Consistent marginals for a spin-½ Heisenberg strip with three sites, two triangles and two squares per cell

Each cell n ∈ ℤ has spins aₙ, bₙ and cₙ of length ½ (ħ = 1), and

H = Σₙ [aₙ·bₙ + aₙ·cₙ + 1.5 aₙ·bₙ₊₁ + bₙ·cₙ + bₙ·aₙ₊₁ + cₙ·aₙ₊₁].

Bound the ground-state energy per cell, e, by requiring a cluster's density matrix to look translation invariant.

Gaps and percentages come from the printed, rounded numbers, unless stated otherwise.

On the consecutive sites c₁, a₂, b₂, c₂, a₃, b₃ (written c₁…b₃), sharing each term equally among its copies gives

K = (1/2) (a₂·b₂ + a₃·b₃ + c₁·a₂ + c₂·a₃) + a₂·c₂ + (3/2) a₂·b₃ + b₂·c₂ + b₂·a₃,

whose translates add up to H. The sectors of K begin at −2.105 for total spin 0 (5 multiplets), −2.1736 for 1 (9), −0.811 for 2 (5) and 1.625 for 3 (1). So e ≥ −2.1736 (bounds are verified and rounded outwards). Averaged over translations, the true state has the same reduced density matrix (marginal) on c₁a₂b₂ and c₂a₃b₃, and minimizing ⟨K⟩ under that condition raises the bound to −2.0876. To see what matters, each row below requires one more operator to have the same mean on all its copies in the cluster. Each was picked for its gain and simplicity, from up to 13 tried at that step.

operator | copies' means in the previous optimal density matrix | e ≥ | part of the full gain so far | lost if only this row is dropped (from unrounded values)
cₙ·aₙ₊₁ | −0.19, 0.10 | −2.1311 | 49% | 53%
cₙ·bₙ₊₁ | 0.06, 0.22 | −2.0930 | 94% | 50%
aₙ·bₙ | −0.167, −0.214 | −2.0876 | 100% | 6%

The multipliers of these conditions add terms that cancel between translates. Rounded, they give the certificate

K′ = 0.7 a₂·b₂ + 0.3 a₃·b₃ + a₂·c₂ + 1.5 a₂·b₃ + b₂·c₂ + b₂·a₃ + 0.2 c₁·a₂ + 0.8 c₂·a₃ − 0.4 c₁·b₂ + 0.4 c₂·b₃.

The sectors of K′ begin at −2.086 for total spin 0, −2.0910 for 1, −0.792 for 2 and 1.625 for 3. So e ≥ −2.0910. The last row's −2.0876 uses the multipliers before rounding, in a separate certificate.

On b₁…b₃, equal shares give −2.220, and equal marginals on b₁…b₂ and b₂…b₃ give −1.875.

operator | copies' means in the previous optimal density matrix | e ≥ | part of the full gain so far
bₙ·cₙ | −0.75, 0.22 | −1.964 | 74%
aₙ·bₙ | 0.08, −0.33 | −1.875 | 100%

Rounded, the multipliers of these conditions give

K″ = a₂·b₂ + a₂·c₂ + 1.5 a₂·b₃ + 0.125 b₁·c₁ + 0.875 b₂·c₂ + 0.5 b₁·a₂ + 0.5 b₂·a₃ + 0.5 c₁·a₂ + 0.5 c₂·a₃.

The sectors of K″ begin at −1.875 for total spin ½, −1.862 for 3/2, −1.194 for 5/2 and 1.625 for 7/2. So e ≥ −1.875.

Matrix-product states of bond dimension χ give e ≤ −1.409 (χ = 2), −1.641 (χ = 4) and −1.650 (χ = 8 to 32). The best product state found has −1.125, so the correlation energy is about 0.525. The table's three lower bounds impose no condition, equal means for the terms of H, and equal marginals. The gap from the third to −1.650 is given relative to the correlation energy.

best cluster tried of each length | states | no condition | terms of H | marginals | gap | time
a₁…b₂ | 32 | −2.182 | −2.176 | −2.176 | 100% | 0.05 s
c₁…b₃ | 64 | −2.1736 | −2.131 | −2.0876 | 83% | 0.04 s
b₁…b₃ | 128 | −2.220 | −1.875 | −1.875 | 43% | 0.04 s
a₁…b₃ | 256 | −2.036 | −1.746 | −1.726 | 14% | 0.1 s
b₁…a₄ | 512 | −2.154 | −1.761 | −1.717 | 13% | 0.1 s
b₁…b₄ | 1024 | −2.057 | −1.714 | −1.690 | 7.6% | 0.2 s
a₁…b₄ | 2048 | −1.901 | −1.705 | −1.689 | 7.4% | 1 s
a₁…c₄ | 4096 | −1.857 | −1.704 | −1.689 | 7.4% | 8 s

Hence −1.689 ≤ e ≤ −1.650. The lower bound comes from the marginals on a₁…b₄, by a separate certificate that is not printed. On a₁…c₄, operators outside H close 28% of the gap left at −1.704.

uncertified mean | optimum on 6 spins | on 12 | trial state
aₙ·bₙ | −0.188 | −0.147 | −0.290
aₙ·cₙ | −0.233 | −0.122 | −0.322
aₙ·bₙ₊₁ | −0.635 | −0.547 | −0.439
bₙ·cₙ | 0.027 | −0.260 | 0.207
bₙ·aₙ₊₁ | −0.621 | −0.105 | −0.255
cₙ·aₙ₊₁ | −0.121 | −0.233 | −0.332
cₙ·bₙ₊₁ | 0.168 | 0.078 | 0.237

The optimum has entropy 2.00 bits on c₁…b₃ but 2.72 on c₁a₂b₂, a drop that no translation-invariant state can have. On a₁…c₄ the drop is 2.6 bits.

With coefficient g on O = aₙ·bₙ + aₙ·cₙ + bₙ·cₙ + bₙ·aₙ₊₁ + cₙ·aₙ₊₁, equal marginals within b₁…b₄ and freshly optimized trial states with χ ≤ 16 give:

g | e ≥ | e ≤ | product state | gap | ⟨O⟩ at the optimum | in the trial state
0.25 | −1.175 | −1.164 | −0.562 | 1.8% | −0.380 | −0.309
0.5 | −1.304 | −1.274 | −0.750 | 5.7% | −0.633 | −0.555
1 | −1.690 | −1.650 | −1.125 | 7.6% | −0.883 | −0.993
1.5 | −2.204 | −2.182 | −1.500 | 3.2% | −1.109 | −1.110
2 | −2.771 | −2.749 | −1.875 | 2.5% | −1.153 | −1.151